Two-electron density-matrix bounds for RbO, (7e, 8o)

The bond length is set to 2.46 Å. H is the Coulomb Hamiltonian of 7 electrons in the 8 natural orbitals of a ²B₁ CASSCF/def2-SVP (core potential on Rb) solution, with 5 inner orbitals (3 a₁, 1 b₁, 1 b₂) kept full. This finite model is defined by its integrals in double precision, and its lower bounds say nothing about the continuum.

Orbitals (C2v labels; outer means beyond the valence shells):
1 (a₁): O 2sσ
2 (a₁): O 2pσ
3 (b₂), 4 (b₁): O 2pπ
5 (b₂): outer O pπ
6 (a₁): outer O pσ
7 (a₁): outer O sσ
8 (b₁): outer O pπ

The determinant Φ with occupations |22210000⟩ and unpaired spins up lies at −98.5412 hartree. E is H's lowest doublet eigenvalue, in millihartree (mEh) from there, and −E will be called the correlation energy. How closely does each positivity condition bound E, and what does it forbid?

Energy bounds are rounded outwards (lower ones down, upper ones up). The gaps and percentages that follow come from the printed numbers, and are rounded down where marked ≥.

⟨H⟩ is linear in the one- and two-electron density matrices (the moments), so its minimum under conditions that every state obeys is a lower bound, here certified in interval arithmetic. The minimizing moments are called the optimum. With annihilators a, occupations n = a†a and their total N, ⟨B†B⟩ ≥ 0 for any linear combination B of monomials aa (D), a†a† (Q) or a†a (G). For aaa (T1) or a†aa (T2), the three-electron terms cancel in ⟨B†B + BB†⟩ ≥ 0. With S_z = S = 1/2, the sum rules are ⟨X(N↑ − 4)⟩ = ⟨X(N↓ − 3)⟩ = ⟨XS₊⟩ = 0 for X = 1 or a†a. They fix 6 ↑↑, 12 ↑↓ and 3 ↓↓ electron pairs, and 6, 20 and 10 hole pairs. The 876 distinct moments fill blocks of these sizes.
operators | A₁ | A₂ | B₁ | B₂
D, Q, ΔS_z = 0 | 24 | 8 | 16 | 16
D, Q, ΔS_z = ±1 | 8 | 4 | 8 | 8
G, ΔS_z = 0 | 48 | 16 | 32 | 32
G, ΔS_z = ±1 | 24 | 8 | 16 | 16
T1, ΔS_z = ±1/2 | 64 | 48 | 56 | 56
T1, ΔS_z = ±3/2 | 12 | 16 | 14 | 14
T2, ΔS_z = ±1/2 | 224 | 144 | 184 | 184
T2, ΔS_z = ±3/2 | 64 | 48 | 56 | 56

H couples Φ by V = 245 mEh to a function with occupations |21111100⟩ that lies Δ = 2270 above it, so those two alone reach about Δ/2 − √(V² + Δ²/4) = −26. Full CI (588 ²B₁ functions) gives a state Ψ with the leading weights |22210000⟩ 0.964, |21111100⟩ 0.0067, |22012000⟩ 0.0044, |20210200⟩ 0.0040, |12111010⟩ 0.0038, |11210110⟩ 0.0036 and occupations 1.986, 1.976, 1.975, 0.992, 0.025, 0.023, 0.014, 0.010. Another doublet lies only about 3.0 mEh higher, so an optimum may resemble a mixture of states more than Ψ. Ψ proves E ≤ −102.107 and is numerically exact, so a lower bound's gap to that is its own slack. Among cheaper upper bounds, CISD (78 functions) gives −97.8, CISDT (248 functions) gives −98.4 and CISDTQ (460 functions) gives −102.008, with excitations counted by orbital occupations.

In the ladder, Pauli caps each spin orbital at one electron. An eigenvalue is the least value of a condition's mean square over B with coefficients of norm 1, and the last column has those below −10⁻⁵ of the next two conditions, at each optimum.
conditions | E ≥ | gap | gap over −E | seconds | eigenvalues
D | −3418 | 3315.893 | 3247% | 0.7 | Q −1.5, G −3.5
D+Pauli | −2083 | 1980.893 | 1940% | 0.8 | Q −0.87, G −3.0
DQ | −705 | 602.893 | 590% | 0.8 | G −1.1, T1 −0.20
DG | −121.38 | 19.273 | 19% | 1.1 | Q −0.024, T1 −0.024
DQG | −117.61 | 15.503 | 15% | 1.4 | T1 −0.0067, T2 −0.010
DQG+T1 | −109.51 | 7.403 | 7.3% | 2.9 | T2 −0.0026
DQG+T2 | −102.444 | 0.337 | 0.33% | 18 | T1 −0.00009
DQG+T1+T2 | −102.435 | 0.328 | 0.32% | 20 | –

D alone lets orbital 1 [O 2sσ] hold 3.42 electrons, and Pauli closes 40% of the D gap.

The D+Pauli optimum violates Q, for example on orbitals 2 [O 2pσ] and 4 [O 2pπ]. For B = a†₂↑a†₄↑, B†B = (1−n₂↑)(1−n₄↑) = 1 − n₂↑ − n₄↑ + n₂↑n₄↑ has the mean 0.001 in Ψ, but −0.679 in that optimum. In all, Q closes 70% of the D+Pauli gap. Imposing this inequality alone gains next to nothing. All of Q on these 2 orbitals gives E ≥ −2019, or 4.6% of the gain from Q.

The DQ optimum violates G, for example on orbitals 1 [O 2sσ] and 2 [O 2pσ]. Take B₁ = a†₂↑a₁↓ and B₂ = a†₁↑a₂↓.
rounded mean of | Ψ | DQ
B₁†B₁ = n₁↓(1−n₂↑) = n₁↓ − n₁↓n₂↑ | 0.010 | 0.001
B₂†B₂ = (1−n₁↑)n₂↓ = n₂↓ − n₁↑n₂↓ | 0.004 | −0.006
B₁†B₂ = a†₁↓a₂↑a†₁↑a₂↓ = −a†₁↑a†₁↓a₂↓a₂↑ | −0.002 | 0.113
The last column's −0.006 for B₂ is already impossible, and the cross term makes it worse. For B = B₁ − B₂, ⟨B†B⟩ = 0.001 − 0.006 − 2×0.113 = −0.231, against 0.018 in Ψ. In all, G closes 97% of the DQ gap. Imposing this 2×2 block alone gives E ≥ −699, or 1.0% of the gain from G. All of G on these 2 orbitals gives E ≥ −682, or 3.9% of that gain.

The DG optimum violates Q, for example on orbitals 1 [O 2sσ], 2 [O 2pσ], 3 [O 2pπ], 5 [outer O pπ] and 6 [outer O pσ]. Take B₁ = a†₃↓a†₅↑, B₂ = a†₂↓a†₆↑ and B₃ = a†₁↑a†₁↓.
rounded mean of | Ψ | DG
B₁†B₁ = (1−n₃↓)(1−n₅↑) = 1 − n₃↓ − n₅↑ + n₃↓n₅↑ | 0.0076 | 0.2894
B₂†B₂ = (1−n₂↓)(1−n₆↑) = 1 − n₂↓ − n₆↑ + n₂↓n₆↑ | 0.0074 | 0.1865
B₃†B₃ = (1−n₁↑)(1−n₁↓) = 1 − n₁↑ − n₁↓ + n₁↑n₁↓ | 0.0017 | 0.0042
B₁†B₂ = a₅↑a₃↓a†₂↓a†₆↑ = a†₂↓a†₆↑a₅↑a₃↓ | −0.0006 | 0.0005
B₁†B₃ = a₅↑a₃↓a†₁↑a†₁↓ = a†₁↑a†₁↓a₅↑a₃↓ | −0.0002 | −0.0330
B₂†B₃ = a₆↑a₂↓a†₁↑a†₁↓ = a†₁↑a†₁↓a₆↑a₂↓ | −0.0002 | −0.0231
For B = B₁ + B₂ + 7B₃, the last column gives ⟨B†B⟩ = 0.2894 + 0.1865 + 49×0.0042 + 2×0.0005 − 14×0.0330 − 14×0.0231 = −0.1027, against 0.0915 in Ψ. In all, Q closes 20% of the DG gap. Imposing this 3×3 block alone gives E ≥ −121.32, or 1.6% of the gain from Q. All of Q on these 5 orbitals gives E ≥ −120.10, or 34% of that gain.

The DQG optimum violates T1, for example on orbitals 2 [O 2pσ] and 3, 4 [O 2pπ]. For B = a₄↓a₃↓a₂↓ (braces are anticommutators), {B†, B} = n₂↓n₃↓n₄↓ + (1−n₂↓)(1−n₃↓)(1−n₄↓) = 1 − n₂↓ − n₃↓ − n₄↓ + n₂↓n₃↓ + n₂↓n₄↓ + n₃↓n₄↓ has the mean 0.002 in Ψ, but −0.002 in that optimum. In all, T1 closes 52% of the DQG gap. Imposing this inequality alone gives E ≥ −117.48, or 1.6% of the gain from T1. All of T1 on these 3 orbitals gives E ≥ −117.48, or 1.6% of that gain.

The DQG optimum violates T2, for example on orbitals 1 [O 2sσ], 3 [O 2pπ], 5 [outer O pπ] and 7 [outer O sσ]. Take B₁ = a†₇↓a₅↓a₁↑ and B₂ = a†₁↓a₃↓a₁↑.
rounded mean of | Ψ | DQG
{B₁†, B₁} = n₁↑n₅↓(1−n₇↓) + (1−n₁↑)(1−n₅↓)n₇↓ = n₇↓ + n₁↑n₅↓ − n₁↑n₇↓ − n₅↓n₇↓ | 0.0120 | 0.0094
{B₂†, B₂} = n₁↑(1−n₁↓)n₃↓ + (1−n₁↑)n₁↓(1−n₃↓) | 0.0074 | 0.0018
{B₁†, B₂} = [n₁↑ + (1−n₁↑)]a†₁↓a†₅↓a₇↓a₃↓ = a†₁↓a†₅↓a₇↓a₃↓ | 0.0074 | 0.0060
In the last column the cross term's size exceeds the Cauchy–Schwarz limit √(0.0094×0.0018) = 0.0041. For B = B₁ − 2B₂, ⟨B†B + BB†⟩ = 0.0094 + 4×0.0018 − 4×0.0060 = −0.0074, against 0.0120 in Ψ. In all, T2 closes 98% of the DQG gap. Imposing this 2×2 block alone gives E ≥ −117.59, or 0.1% of the gain from T2. All of T2 on these 4 orbitals gives E ≥ −115.79, or 12% of that gain.

The DQG+T1 optimum violates T2, for example on orbitals 2 [O 2pσ], 4 [O 2pπ], 5 [outer O pπ], 6 [outer O pσ], 7 [outer O sσ] and 8 [outer O pπ]. Take B₁ = a†₂↓a₆↑a₄↑, B₂ = a†₆↓a₈↑a₆↑, B₃ = a†₇↓a₈↑a₇↑ and B₄ = a†₅↓a₈↑a₅↑, with {B₁†, B₃} = {B₁†, B₄} = 0.
rounded mean of | Ψ | DQG+T1
{B₁†, B₁} = (1−n₂↓)n₄↑n₆↑ + n₂↓(1−n₄↑)(1−n₆↑) = n₂↓ − n₂↓n₄↑ − n₂↓n₆↑ + n₄↑n₆↑ | 0.01077 | 0.01355
{B₂†, B₂} = n₆↑(1−n₆↓)n₈↑ + (1−n₆↑)n₆↓(1−n₈↑) | 0.00648 | 0.00461
{B₃†, B₃} = n₇↑(1−n₇↓)n₈↑ + (1−n₇↑)n₇↓(1−n₈↑) | 0.00427 | 0.00393
{B₄†, B₄} = n₅↑(1−n₅↓)n₈↑ + (1−n₅↑)n₅↓(1−n₈↑) | 0.00668 | 0.00365
{B₁†, B₂} = −[n₆↑ + (1−n₆↑)]a†₄↑a†₆↓a₈↑a₂↓ = −a†₄↑a†₆↓a₈↑a₂↓ | 0.00654 | 0.00630
{B₂†, B₃} = [n₈↑ + (1−n₈↑)]a†₆↑a†₇↓a₇↑a₆↓ = a†₆↑a†₇↓a₇↑a₆↓ | −0.00124 | −0.00166
{B₂†, B₄} = [n₈↑ + (1−n₈↑)]a†₅↓a†₆↑a₆↓a₅↑ = a†₅↓a†₆↑a₆↓a₅↑ | −0.00117 | −0.00149
{B₃†, B₄} = [n₈↑ + (1−n₈↑)]a†₅↓a†₇↑a₇↓a₅↑ = a†₅↓a†₇↑a₇↓a₅↑ | −0.00132 | −0.00162
For B = B₁ − 2B₂ − B₃ − B₄, the last column gives ⟨B†B + BB†⟩ = 0.01355 + 4×0.00461 + 0.00393 + 0.00365 − 4×0.00630 − 4×0.00166 − 4×0.00149 − 2×0.00162 = −0.00147, against 0.00920 in Ψ. In all, T2 closes 96% of the DQG+T1 gap. Imposing this 4×4 block alone gains next to nothing. All of T2 on these 6 orbitals gives E ≥ −109.37, or 2.0% of the gain from T2.

The optima's moments, here and above, are uncertified. In this selection, n with no arrow counts both spins, and S is an orbital's spin.
rounded mean of | Ψ | DQG+T1+T2 | DQG+T1 | DQG | DQ
n₁ | 1.986 | 1.986 | 1.983 | 1.978 | 1.828
n₂ | 1.976 | 1.974 | 1.849 | 1.780 | 1.554
n₃ | 1.975 | 1.970 | 1.733 | 1.684 | 1.568
n₄ | 0.992 | 0.998 | 1.354 | 1.472 | 1.455
n₅ | 0.025 | 0.025 | 0.024 | 0.024 | 0.160
n₆ | 0.023 | 0.024 | 0.024 | 0.024 | 0.154
n₇ | 0.014 | 0.014 | 0.017 | 0.019 | 0.132
n₈ | 0.010 | 0.010 | 0.017 | 0.020 | 0.147
a†₅↑a†₅↓a₃↓a₃↑ | −0.067 | −0.067 | −0.058 | −0.056 | −0.250
a†₆↑a†₆↓a₂↓a₂↑ | −0.064 | −0.064 | −0.063 | −0.059 | −0.238
a†₇↑a†₇↓a₁↓a₁↑ | −0.028 | −0.028 | −0.023 | −0.010 | −0.228
S₃·S₅ | −0.009 | −0.009 | −0.006 | −0.005 | −0.001
S₂·S₆ | −0.009 | −0.009 | −0.007 | −0.006 | −0.001

So −102.435 ≤ E ≤ −102.107. CISD provably holds at least 97.8/117.61 ≥ 83.1% of the correlation energy by DQG, and 97.8/102.435 ≥ 95.4% by DQG+T1+T2.